Two-orbital bosons with pair exchange on the four-dimensional hypercubic lattice at filling 1

Each site of the infinite four-dimensional hypercubic lattice holds any number of bosons a and b, with n = n_a + n_b. A site has 8 neighbours.
H = −Σ_⟨ij⟩ K_ij + Σ u_i, with K_ij = a_i†a_j + b_i†b_j + h.c. and u = (9/2)n(n − 1) − (3/2)(a†² + b†²)(a² + b²).
Bound e, the lowest energy per site at mean density ⟨n⟩ = 1.

Bounds are rounded outwards (lower ones down, upper ones up). Gaps come from the printed numbers.

Anderson's bound writes H as a sum of overlapping cluster Hamiltonians h, each at least its lowest level. A chemical potential handles the density: replacing u by v = u + 3n shifts e by 3. Each h conserves N = Σ n, so small N can be diagonalized (levels at or near the minimum are rounded down, to certified floors). For the tail of large N, h is bounded by a sum of one-site floors, since ±K_ij ≤ n_i + n_j, and (a†² + b†²)(a² + b²) ≤ n² gives u ≥ −(9/2)n + 3n².
A bond has h = −K₁₂ + (1/8)(v₁ + v₂). On |b, b⟩, |a, b⟩, |a, a⟩, |b², 0⟩, |ab, 0⟩, |a², 0⟩ (symmetrized) it is [3/4, 0, 0, −2, 0, 0; 0, 3/4, 0, 0, −2, 0; 0, 0, 3/4, 0, 0, −2; −2, 0, 0, 3/2, 0, −3/8; 0, −2, 0, 0, 15/8, 0; 0, 0, −2, −3/8, 0, 3/2]. For N = 0…4 the lowest levels are 0, −0.625, −1.0713, −1.026, −0.795. For whole n the floor is 0.375n² − 1.1875n ≥ 0.68n − 2.235 on each end, so h ≥ 0.68N − 4.47, which is at least −1.07 from N = 5 on. So e ≥ −3 + 4 × (−1.0713) ≥ −7.286.

Trial states bound e from above. The best Gutzwiller product of one-site states that was found has probabilities P(0), P(1), … ≈ 0.287, 0.467, 0.207, 0.036, 0.003, <0.001, … with a condensate amplitude of 0.97. From its unrounded amplitudes, on-site energy 1.7297 and hopping −7.5045 give e ≤ −5.774. Products of clusters of 2 sites, holding 1/8 of the bonds, give −5.780.

In the table, a cluster's bonds first have equal weights within a class, each with its share of its ends. Then each u, n and bond gets its own weight. The chemical potential is optimized for every entry. Sectors up to the listed N are certified one by one, on symmetric states, which hold the lowest level by Perron–Frobenius. Gaps from the reweighted bounds to −5.780 are relative to T = 7.50, the size of the hopping energy in the cluster product.
clusters | sites | N ≤ | states in the largest sector | e ≥ (equal) | e ≥ (reweighted) | gap | seconds
bonds | 2 | 18 | 670 | −7.286 | −7.286 | 20% | 0.2
pairs of adjacent bonds | 3 | 8 | 671 | −6.610 | −6.605 | 11% | 0.1
4-rings | 4 | 10 | 2718 | −6.489 | −6.489 | 9.5% | 0.2

At the optimum the 4-site cluster has N = 4, and P(n) ≈ 0.259, 0.505, 0.214, 0.021, 0.001, <0.001, …, against 0.287, 0.468, 0.207, 0.035, 0.003, <0.001, … in the cluster product. Thus −6.489 ≤ e ≤ −5.780.

With the hopping scaled by s, using reweighted 4-rings:
s | e ≥ | Gutzwiller e ≤
1/4 | −0.981 | −0.615
1/2 | −2.711 | −2.164
3/4 | −4.574 | −3.925
5/4 | −8.432 | −7.669
3/2 | −10.390 | −9.590
2 | −14.333 | −13.480
As e is concave in s, the true hopping energy at s = 1 is at least (−14.333 + 5.78)/1 = −8.553 and at most (−5.78 + 0.981)/0.75 < −6.398.